Density-matrix conditions for [3]dendralene in the Hubbard model

The molecule is C₆H₈, with the SMILES C=CC(=C)C=C. Its six carbons, numbered in that order, have one π orbital each, and the five bonds are 1–2–3–4, 5–6 and 3–5. The Hamiltonian is H = −t Σ hᵢⱼ + U Σ nᵢ↑nᵢ↓, where hᵢⱼ = Σσ (c†ᵢσ cⱼσ + h.c.) hops along a bond. Here t = 1 and U = 2, so energies are in units of t.

We bound E₀, the lowest energy of this finite lattice model with six π electrons and any spin, by minimizing ⟨H⟩ under conditions that every two-electron density matrix obeys. The dual solutions are verified in interval arithmetic.

Bounds are rounded outwards (lower ones down, upper ones up, after a tiny safety margin that can shift even round values). Gaps, gains and their percentages come from the printed numbers.

The Hückel levels are ±1.932, ±1 and ±0.518, so six free electrons close a shell below a gap of 1.036. The best determinant found, which breaks spin symmetry with |n↑ − n↓| up to 0.59, gives E₀ ≤ −3.9550 and a Lanczos vector of spin 0 over 400 determinants gives E₀ ≤ −4.4902, a correlation energy of 0.5352.

Averaged over spin rotations and the symmetry (1↔6, 2↔5), the one- and two-electron density matrices have 204 distinct entries, which fix ⟨H⟩ and are tied by ⟨Σnᵢ⟩ = 6 and ⟨c†c(Σnᵢ − 6)⟩ = 0. Condition D asks for ⟨A†A⟩ ≥ 0 for every combination A of products cc, which gives blocks of 21 singlet and 15 triplet pairs. Alone, it lets all 15 electron pairs take the ground state of two electrons with the one-body terms divided by 5. That energy is at least −0.6315 for a singlet and −0.5864 for a triplet, so E₀ ≥ 15×(−0.6315) = −9.4725. This puts 5.16 electrons in one orbital.

Q does the same for c†c†, and G for c†c less a constant, with 36 charge and 36 spin operators. T1 and T2 ask for ⟨A†A + AA†⟩ ≥ 0 with A made of ccc or of c†cc, in which three-electron terms cancel; T2 has 216 spin-½ and 90 spin-3/2 operators. Symmetry splits the blocks further.

conditions | largest block | seconds | E₀ ≥ | gap/correlation energy
DQ | 13 | 0.1 | −5.111 | 116%
DG | 20 | 0.2 | −4.5438 | 10%
DQG | 20 | 0.3 | −4.5304 | 7.5%
DQG + T1 | 36 | 0.5 | −4.4959 | 1.1%
DQG + T2 terms within a bond | 22 | 0.4 | −4.5304 | 7.5%
DQG + T2 terms on any two atoms | 52 | 0.6 | −4.5020 | 2.2%
DQG + T1 + T2 | 112 | 3.2 | −4.4919 | 0.32%

The optima found violate the missing conditions by these lowest eigenvalues, for A with a unit vector of coefficients over distinct products of spin orbitals.

optimum | Q (singlet, triplet) | G (charge, spin) | T1 (spin ½, 3/2) | T2 (spin ½, 3/2)
D | −1.8, −1.8 | −2.8, −10 | −2.0, −2.0 | −10, −10
DQ | imposed | −0.23, −0.23 | −0.082, −0.044 | −0.31, −0.23
DG | −0.027, −0.0036 | imposed | −0.023, −0.0087 | −0.034, −0.016
DQG | imposed | imposed | −0.011, −0.0053 | −0.015, −0.011
DQG + T1 | imposed | imposed | imposed | −0.0021, −0.0015

A most violated T2 operator at the DQG optimum has 0.3%, 38.5% and 61.2% of its weight on one, two and three atoms. Of the 0.0385 that T1 and T2 gain together, T1 alone brings 90% and T2 within bonds 0%. Taking one block out of DQG lowers its unrounded bound by 0.073 for G's spin block, 0.031 for G's charge block, 0.012 for D's singlets and 0.012 for Q's singlets, and by under 0.001 for D's triplets or Q's triplets. Some of the uncertified optimal moments compare with the symmetry-averaged trial state's as follows.

moment | DQ | DQG | all five | trial state
⟨n₁↑n₁↓⟩ | 0.096 | 0.138 | 0.141 | 0.141
⟨n₂↑n₂↓⟩ | 0.096 | 0.158 | 0.163 | 0.163
⟨n₃↑n₃↓⟩ | 0.100 | 0.168 | 0.181 | 0.181
⟨n₄↑n₄↓⟩ | 0.100 | 0.131 | 0.138 | 0.138
⟨h₁₂⟩ | 1.684 | 1.626 | 1.647 | 1.649
⟨h₂₃⟩ | 0.682 | 0.800 | 0.775 | 0.772
⟨h₃₄⟩ | 1.546 | 1.458 | 1.498 | 1.502
⟨S₁·S₂⟩ | −0.774 | −0.451 | −0.454 | −0.455
⟨S₂·S₃⟩ | −0.146 | −0.115 | −0.096 | −0.094
⟨S₃·S₄⟩ | −0.669 | −0.365 | −0.376 | −0.377
natural occupation 2 | 1.911 | 1.900 | 1.902 | 1.903
natural occupation 3 | 1.911 | 1.823 | 1.839 | 1.842
natural occupation 4 | 0.089 | 0.178 | 0.160 | 0.158
natural occupation 5 | 0.089 | 0.100 | 0.098 | 0.097

As U varies, the first three rungs give these lower bounds.

U | best determinant | trial spin | E₀ ≤ | DQ | DG | DQG | last gap/correlation energy
−4 | −14.343 | 0 | −15.069 | −60.001 | −15.220 | −15.191 | 17%
1 | −5.398 | 0 | −5.550 | −5.805 | −5.564 | −5.561 | 7.2%
2 | −3.9550 | 0 | −4.4902 | −5.111 | −4.5438 | −4.5304 | 7.5%
4 | −2.343 | 0 | −3.069 | −4.202 | −3.216 | −3.192 | 17%
8 | −1.230 | 0 | −1.759 | −3.172 | −1.960 | −1.945 | 35%
16 | −0.622 | 0 | −0.917 | −2.176 | −1.078 | −1.074 | 53%